A wire network of seven cells at flux 1/2 per square

· 1 · ·
2 3 4 4
5 6 7 ·

Equal digits mark the unit squares of one cell, and thin wires follow the cells' outlines. With f = 1/2 flux quanta per square, bound the lowest eigenvalue λ of (−i d/ds − a)², where a is the vector potential along a wire and junctions are Kirchhoff. In a superconductor, λ sets the Little–Parks shift of Tc.

Bounds are rounded outwards (lower ones down, upper ones up). Percentages come from the printed bounds.

From the picture's lower left corner, the junctions are at A(1, 2), B(2, 2), C(0, 1), D(1, 1), E(2, 1), F(3, 1), G(1, 0), H(2, 0). A ring of length P whose flux is δ from an integer costs at least (2πδ/P)². Share out each wire's kinetic energy among rings:

cells enclosed | wires | P | flux | level | share | share×level ≥
1 | AB AB′ | 4 | 1/2 | π²/16 | 1/4 | 0.154
2 | AC AD CD | 4 | 1/2 | π²/16 | 1/4 | 0.154
3 | AB AD BE DE | 4 | 1/2 | π²/16 | 1/4 | 0.154
5 | CD CG DG | 4 | 1/2 | π²/16 | 1/4 | 0.154
6 | DE DG EH GH | 4 | 1/2 | π²/16 | 1/4 | 0.154
7 | EF EH FH | 4 | 1/2 | π²/16 | 1/4 | 0.154
3, 4 | AB AD BF DE EF | 8 | 3/2 | π²/64 | 1/2 | 0.077
4, 7 | BE BF EH FH | 8 | 3/2 | π²/64 | 1/2 | 0.077

No wire's shares may exceed 1 in all, and each wire collects share×level from every ring through it. The phase θ is for later.

wire | cells beside it | ℓ | θ = 2πf∫x dy | share used | cost per probability
AB | 1, 3 | 1 | 0 | 1 | 0.154 + 0.154 + 0.077 = 0.385
AB′ | 1 | 3 | −π | 1/4 | 0.154
AC | 2 | 2 | 0 | 1/4 | 0.154
AD | 2, 3 | 1 | −π | 1 | 0.154 + 0.154 + 0.077 = 0.385
BE | 3, 4 | 1 | −2π | 3/4 | 0.154 + 0.077 = 0.231
BF | 4 | 4 | −4π | 1 | 0.077 + 0.077 = 0.154
CD | 2, 5 | 1 | 0 | 1/2 | 0.154 + 0.154 = 0.308
CG | 5 | 2 | 0 | 1/4 | 0.154
DE | 3, 6 | 1 | 0 | 1 | 0.154 + 0.154 + 0.077 = 0.385
DG | 5, 6 | 1 | −π | 1/2 | 0.154 + 0.154 = 0.308
EF | 4, 7 | 1 | 0 | 3/4 | 0.154 + 0.077 = 0.231
EH | 6, 7 | 1 | −2π | 1 | 0.154 + 0.154 + 0.077 = 0.385
FH | 7 | 2 | −3π | 3/4 | 0.154 + 0.077 = 0.231
GH | 6 | 1 | 0 | 1/4 | 0.154

The cheapest wire bounds the whole, so λ ≥ 0.154, set by AB′, AC, BF, CG and GH. From above, London's trial state has constant modulus. If its phase winds (0, 0, 1, 1, 1, 0, 1) times around the cells, its loop currents 2πj obey Kirchhoff's equations, with lengths as resistances and winding − flux as the source:

4j₁ − j₃ = −1/2
4j₂ − j₃ − j₅ = −1/2
−j₁ − j₂ + 4j₃ − j₄ − j₆ = 1 − 1/2
−j₃ + 6j₄ − j₇ = 1 − 1
−j₂ + 4j₅ − j₆ = 1 − 1/2
−j₃ − j₅ + 4j₆ − j₇ = −1/2
−j₄ − j₆ + 4j₇ = 1 − 1/2

Thus j ≈ (−0.1072, −0.0847, 0.0713, 0.0317, 0.0901, −0.0548, 0.1192), and Σj×(right side) ≈ 0.26365. Times 4π², over the total length 22, this gives λ ≤ 0.4732. The windings (0, 0, 1, 1, 1, 0, 0) give the next-lowest value, 0.5583.

Solving on each wire gives an exact count. The levels below k² number Σ⌊kℓ/π⌋ plus the negative pivots of the Hermitian matrix with diagonal Σ cot kℓ and off-diagonals −Σexp(iθ)/sin kℓ.

Here every kℓ is below π, so only the pivots count.

k | pivots, A to H | count
0.5038 | 4.32, 2.95, 2.72, 5.40, 5.17, 0.015, 2.13, 0.480 | 0
0.5039 | 4.32, 2.94, 2.72, 5.40, 5.17, 0.012, 1.92, −0.070 | 1

The count gives 0.25381 ≤ λ ≤ 0.25392. The rings reach 61% of that upper bound, and London's exceeds it by 86%.

The three methods at this and other fields:

flux f | rings' bound, best shares | λ | London's bound | windings
1/16 | 0.0256 | 0.0347 to 0.0348 | 0.0351 | (0, 0, 0, 0, 0, 0, 0)
1/8 | 0.0855 | 0.134 to 0.135 | 0.141 | (0, 0, 0, 0, 0, 0, 0)
3/16 | 0.100 | 0.225 to 0.226 | 0.265 | (0, 0, 0, 1, 0, 0, 0)
1/4 | 0.155 | 0.264 to 0.265 | 0.382 | (0, 0, 0, 1, 0, 0, 0)
3/8 | 0.0986 | 0.254 to 0.255 | 0.464 | (0, 1, 0, 1, 0, 1, 0)
1/2 | 0.154 | 0.25381 to 0.25392 | 0.474 | (0, 0, 1, 1, 1, 0, 1)